Free energy of a mixed-spin Heisenberg cluster on an open chain of 3

Quantum spins a, c of size 2 and b of size 5/2 have H = ΣJ S·S′ = a·b + 3 b·c. With ħ and Boltzmann's constant 1, bound F = −T ln Z at T = 8.

Bounds are rounded outwards (lower ones down, upper ones up), and the gaps between them come from the printed numbers.

There are 5² × 6 = 150 states. With X = S(S + 1) = 6 and 35/4, the means mₙ of Hⁿ over them are m₁ = 0, m₂ = ΣJ²XX′/3 = (6×(35/4) + 9×6×(35/4))/3 = 175 and, with no triangles, m₃ = −ΣJ³XX′/6 = −(6×(35/4) + 27×6×(35/4))/6 = −245. Exact integer traces give the next ones as 229803/4, −987175/4, 375618635/16, −3029975109/16.

Adding angular momenta, a·b ≥ −7 and 3 b·c ≥ −21, so H ≥ −28. Parallel spins give the ceiling 20.

Z/150 is the mean over the spectrum of φ(x) = exp(−(1/8)x), whose derivatives alternate in sign. A Gauss, Radau or Lobatto rule replaces the spectrum by a few weighted nodes with the same first K moments. It fixes none, one or both of those two ends as nodes, and the others are the roots of an orthogonal polynomial. By Hermite's remainder it overestimates Z if it has a node at −28, and otherwise underestimates it.
K = 2: Radau gives (25/137) φ(−28) + (112/137) φ(25/4) ≈ 6.0430 + 0.3743, so F ≥ −54.958.
   Radau gives (16/23) φ(−35/4) + (7/23) φ(20) ≈ 2.0768 + 0.0250, so F ≤ −46.027.
K = 3: Lobatto gives (23/240) φ(−28) + (77/115) φ(−3) + (259/1104) φ(20) ≈ 3.174 + 0.974 + 0.019, so F ≥ −51.503.
   Gauss, from the roots of 5x² + 7x − 875, gives 0.47358 φ(−13.947) + 0.5264 φ(12.55) ≈ 2.707 + 0.110, so F ≤ −48.370.
K = 4: Radau, from the roots of 220x² − 1328x − 28275, gives 0.05637 φ(−28) + 0.52593 φ(−8.7135) + 0.4177 φ(14.75) ≈ 1.8667 + 1.5630 + 0.0661, so F ≥ −50.098.
   Radau, from the roots of 5060x² + 67616x − 355845, gives 0.31893 φ(−17.404) + 0.5057 φ(4.041) + 0.1754 φ(20) ≈ 2.809 + 0.305 + 0.014, so F ≤ −49.208.
K = 5: Lobatto, from the roots of 545380x² + 3107720x − 50894229, gives 0.03457 φ(−28) + 0.3936 φ(−12.92) + 0.4213 φ(7.222) + 0.1505 φ(20) ≈ 1.145 + 1.979 + 0.171 + 0.012, so F ≥ −49.654.
   Gauss, from the roots of x³ + 4.6629x² − 321.76x − 571.02, gives 0.22527 φ(−19.596) + 0.4617 φ(−1.747) + 0.3130 φ(16.68) ≈ 2.6092 + 0.5744 + 0.0389, so F ≤ −49.446.
K = 6: Radau, from the roots of x³ − 4.0234x² − 269.33x + 545.38, gives 0.02372 φ(−28) + 0.30559 φ(−15.551) + 0.4090 φ(1.995) + 0.2617 φ(17.58) ≈ 0.7855 + 2.1348 + 0.3187 + 0.0291, so F ≥ −49.559.
   Radau, from the roots of x³ + 17.9619x² − 144.050x − 1506.27, gives 0.15388 φ(−21.404) + 0.38891 φ(−6.8425) + 0.3283 φ(10.28) + 0.1289 φ(20) ≈ 2.2343 + 0.9148 + 0.0908 + 0.0106, so F ≤ −49.515.

Twenty traces took <0.01 s. Gaps are relative to −T ln 150 − F, which is 9.45 at the last row's midpoint.
K | F ≥ | F ≤ | gap
6 | −49.559 | −49.515 | 0.47%
7 | −49.5363 | −49.5285 | 0.083%
8 | −49.5328 | −49.5315 | 0.014%
9 | −49.53205 | −49.53186 | 0.0020%
10 | −49.531967 | −49.531943 | 0.00025%
11 | −49.5319521 | −49.5319494 | 2.9×10⁻⁵%
For the lower bound at K = 6, the floor −25.64 from a certified diagonalization gives −49.548.

Lieb's coherent-state bounds put Z/150 between those of classical spins of lengths S and S + 1. On this tree they are products of sinh(u)/u over bonds, where u is |J|/T times the two lengths. The shorter spins have u = 5/8, 15/8 and the longer ones 21/16, 63/16, so −57.26 ≤ F ≤ −44.83.

The susceptibility has χT = tr M²e^(−H/T)/Z, with M = ΣSᶻ. The same rules bound that trace, on the spectrum weighted by M², and it is divided by the opposite bound on Z. The mean of M² over all states is ΣX/3 = 83/12, that of M²H is (2/9)ΣJXX′ = 140/3, and higher powers of H give 15505/12, 176309/12, 19782469/48, 241342199/48. With K = 12:
T | F ≥ | F ≤ | χT ≥ | χT ≤
32 | −163.071 | −163.070 | 5.536 | 5.537
16 | −85.467 | −85.466 | 4.423 | 4.424
8 | −49.532 | −49.531 | 3.077 | 3.078
4 | −34.478 | −34.477 | 2.075 | 2.076
2 | −28.95 | −28.91 | 1.48 | 1.56